Order of two Bloch levels at k = (1, 0, 0) in a body-centred tetragonal lattice with space group I4₁/acd

A particle in the infinite continuum has H = −∇² + V, with

V = 4 C₁ + 3 C₂
C₁ = sin 2x cos y sin z + sin x sin 2y cos z
C₂ = cos 2x cos 2y

The coordinates are the phases bᵢ·r of the conventional cell's reciprocal basis, so ∇² = ∂x² + ∂y² + 1.5∂z², with energies in units of ħ²b₁²/2m. Reciprocal vectors G = (h, j, l) have integer entries with h + j + l even, and |G|² = h² + j² + 1.5l².

At Bloch vector k = (1, 0, 0), sector A is even under (x, y, z) → (x, y + π, −z), and odd under (−x, y, z + π) and (−x, −y + π, z). Sector B is even under (−x, y, z + π) and (−y + π/2, x + π/2, −z + 3π/2). Bound their lowest levels, E_A and E_B, and Δ = E_B − E_A.

Bounds are rounded outwards (lower ones down, upper ones up). Percentages and bounds on Δ come from the printed numbers.

Term by term V ≥ −(4×2 + 3×1) = −11, and subdividing the cell proves V ≥ v = −5.2.

Sector A has symmetrized waves of kinetic energy 1, 3.5, 5, …, of which 13 are needed.

function | kinetic energy t | mean square
f₁ = sin x | 1 | 1/2
f₂ = cos x cos y sin z | 3.5 | 1/8
f₃ = sin x cos 2y | 5 | 1/4
f₄ = sin 2y cos z | 5.5 | 1/4
f₅ = sin x cos 2z | 7 | 1/4
f₆ = cos 2x sin 2y cos z | 9.5 | 1/8
f₇ = sin 2x sin y sin 2z | 11 | 1/8
f₈ = cos 3x cos y sin z | 11.5 | 1/8
f₉ = sin 3x cos 2y | 13 | 1/4
f₁₀ = sin x cos 4y | 17 | 1/4
f₁₁ = sin 2x sin 3y sin 2z | 19 | 1/8
f₁₂ = cos 2x sin 4y cos z | 21.5 | 1/8
f₁₃ = sin x cos 4y cos 2z | 23 | 1/8

C₁f₁ = (1/2) f₂ + (1/2) f₄ − (1/2) f₆ − (1/2) f₈
C₂f₁ = −(1/2) f₃ + (1/2) f₉
Vf₁ = 2 f₂ − 1.5 f₃ + 2 f₄ − 2 f₆ − 2 f₈ + 1.5 f₉
C₁f₄ = (1/4) f₁ + (1/4) f₅ + (1/4) f₇ − (1/4) f₁₀ + (1/4) f₁₁ − (1/4) f₁₃
C₂f₄ = (1/2) f₁₂
Vf₄ = f₁ + f₅ + f₇ − f₁₀ + f₁₁ + 1.5 f₁₂ − f₁₃

So f₁ has energy θ = 1, and squared couplings (after normalization) w₂ = 2²/4 = 1, w₃ = 1.5²/2 = 1.125, w₄ = 2²/2 = 2, w₆ = 2²/4 = 1, w₈ = 2²/4 = 1 and w₉ = 1.5²/2 = 1.125. Orthogonal to f₁ and f₄, H ≥ t + v ≥ 3.5 − 5.2 = −1.7. So E = −2.21 is a lower bound if the Schur complement of H − E on f₁ and f₄ is nonnegative. Each other function lowers that by at most the product of its couplings over t + v − E, which leaves 1/2 × [[a, b], [b, c]], with
a = 3.21 − 1/0.51 − 1.125/2.01 − 1/6.51 − 1/8.51 − 1.125/10.01 ≥ 0.306
c = 3.855 − 0.5/4.01 − 0.25/8.01 − 0.5/14.01 − 0.25/16.01 − 0.5625/18.51 − 0.25/20.01 ≥ 3.604
b = 1
As a > 0 and ac ≥ b², E_A ≥ −2.21. From above, f₁ + u f₄ has energy (1 + 2 u + 2.75 u²)/(1 + 0.5 u²), and u = −0.41 gives E_A ≤ 0.60.

Sector B starts at t = 1, 3.5, 5, …, of which 17 are needed.

function | t | mean square
g₁ = cos x + sin y | 1 | 1
g₂ = sin x cos y cos z + sin x cos y sin z | 3.5 | 1/4
g₃ = cos 2x sin y − cos x cos 2y | 5 | 1/2
g₄ = cos x cos 2z − sin y cos 2z | 7 | 1/2
g₅ = cos x sin 2z + sin y sin 2z | 7 | 1/2
g₆ = cos 3x − sin 3y | 9 | 1
g₇ = sin 2x sin 2y cos z + sin 2x sin 2y sin z | 9.5 | 1/4
g₈ = cos 2x sin y sin 2z − cos x cos 2y sin 2z | 11 | 1/4
g₉ = cos 2x sin y cos 2z + cos x cos 2y cos 2z | 11 | 1/4
g₁₀ = sin 3x cos y sin z − sin x cos 3y cos z | 11.5 | 1/4
g₁₁ = sin 3x cos y cos z − sin x cos 3y sin z | 11.5 | 1/4
g₁₂ = cos 3x cos 2y + cos 2x sin 3y | 13 | 1/2
g₁₃ = cos 3x cos 2z + sin 3y cos 2z | 15 | 1/2
g₁₄ = cos 3x sin 2z − sin 3y sin 2z | 15 | 1/2
g₁₅ = cos 3x cos 2y cos 2z − cos 2x sin 3y cos 2z | 19 | 1/4
g₁₆ = cos 3x cos 2y sin 2z + cos 2x sin 3y sin 2z | 19 | 1/4
g₁₇ = sin 3x cos 3y cos z + sin 3x cos 3y sin z | 19.5 | 1/4

C₁g₁ = (1/2) g₂ + (1/2) g₇ + (1/2) g₁₀
C₂g₁ = −(1/2) g₃ + (1/2) g₁₂
Vg₁ = 2 g₂ − 1.5 g₃ + 2 g₇ + 2 g₁₀ + 1.5 g₁₂
C₁g₂ = (1/8) g₁ − (1/8) g₃ − (1/8) g₄ + (1/8) g₅ − (1/8) g₆ − (1/8) g₈ − (1/8) g₉ − (1/8) g₁₂ + (1/8) g₁₃ − (1/8) g₁₄ + (1/8) g₁₅ − (1/8) g₁₆
C₂g₂ = −(1/4) g₂ + (1/4) g₁₀ + (1/4) g₁₁ + (1/4) g₁₇
Vg₂ = 0.5 g₁ − 0.75 g₂ − 0.5 g₃ − 0.5 g₄ + 0.5 g₅ − 0.5 g₆ − 0.5 g₈ − 0.5 g₉ + 0.75 g₁₀ + 0.75 g₁₁ − 0.5 g₁₂ + 0.5 g₁₃ − 0.5 g₁₄ + 0.5 g₁₅ − 0.5 g₁₆ + 0.75 g₁₇

Here θ = 1, and w₂ = 2²/4 = 1, w₃ = 1.5²/2 = 1.125, w₇ = 2²/4 = 1, w₁₀ = 2²/4 = 1 and w₁₂ = 1.5²/2 = 1.125. Keeping g₁ and g₂, with E = −0.96 below 5 − 5.2:
a = 1.96 − 1.125/0.76 − 1/5.26 − 1/7.26 − 1.125/8.76 ≥ 0.023
c = 0.9275 − 0.125/0.76 − 0.25/2.76 − 0.25/4.76 − 0.125/6.76 − 0.28125/7.26 − 0.125/8.76 − 0.25/10.76 − 0.125/14.76 − 0.140625/15.26 ≥ 0.507
|b| = |0.5 − 0.375/0.76 − 0.375/7.26 + 0.375/8.76| ≤ 0.003
As a > 0 and ac ≥ b², E_B ≥ −0.96. From above, g₁ + u g₂ has energy (1 + u + 0.6875 u²)/(1 + 0.25 u²), and u = −0.91 gives E_B ≤ 0.55.

So far −1.56 ≤ Δ ≤ 2.76, which leaves the order open. Now let P project on a sector's n functions of least kinetic energy, listed above or not. Ritz's upper bound ignores the rest. Schur's lower bound keeps the couplings to them, but lowers V to −5.2 among them. Aronszajn's lowers W = V + 5.2 ≥ 0 to WP(PWP)⁻¹PW, and also bounds the second level, which Temple's inequality needs.

sector | n | Ritz (upper) | Schur | Aronszajn | Temple | (upper − best lower)/splitting | time
A | 1 | 1.00 | −2.32 | −1.92 | no bound | 774% | 4 ms
A | 3 | 0.40 | −1.25 | −0.94 | −5.85 | 355% | 4 ms
A | 7 | −0.01 | −0.39 | −0.34 | −0.93 | 87% | 4 ms
A | 17 | −0.216 | −0.255 | −0.252 | −0.382 | 9.5% | 5 ms
A | 39 | −0.2441 | −0.2456 | −0.2456 | −0.2558 | 0.40% | 9 ms
A | 90 | −0.2453642 | −0.2453689 | −0.2453688 | −0.2454361 | 0.0012% | 19 ms
B | 1 | 1.00 | −2.16 | −1.89 | no bound | 766% | 4 ms
B | 3 | 0.44 | −0.15 | −0.06 | −3.62 | 133% | 5 ms
B | 7 | 0.32 | 0.01 | 0.04 | −1.15 | 74% | 8 ms
B | 16 | 0.149 | 0.126 | 0.127 | −0.038 | 5.8% | 5 ms
B | 39 | 0.1332 | 0.1315 | 0.1316 | 0.1091 | 0.42% | 8 ms
B | 88 | 0.1318053 | 0.1318008 | 0.1318008 | 0.1316697 | 0.0012% | 18 ms

Hence 0.3771650 ≤ Δ ≤ 0.3771741, and A is lower. Among all the levels at this k (uncertified), E_A is shared by bands 1 and 2 and E_B is shared by bands 3 and 4.

First-order perturbation theory gives Δ = 0, missing the splitting. Second order gives 1 − 1/2.5 − 1.125/4 − 2/4.5 − 1/8.5 − 1/10.5 − 1.125/12 ≈ −0.4323 for A, which is provably too low, by about 50% of |Δ|. For B it gives 1 − 1/2.5 − 1.125/4 − 1/8.5 − 1/10.5 − 1.125/12 ≈ 0.0121, which is provably too low, by about 32% of |Δ|.

Against E_A ≈ −0.245, at n = 7 the Ritz value, −0.013, is 0.232 too high and the Schur bound, −0.387, is 0.142 too low. The omitted part of the state has mean kinetic energy 13 and mean potential −0.7 (uncertified), where the bound assumes −5.2. Giving every omitted function the least of their kinetic energies, 11, makes the Schur bound −0.489, which multiplies its error by 1.7. Using the floor −11 instead makes the Schur bound −1.309, which multiplies its error by 7.5.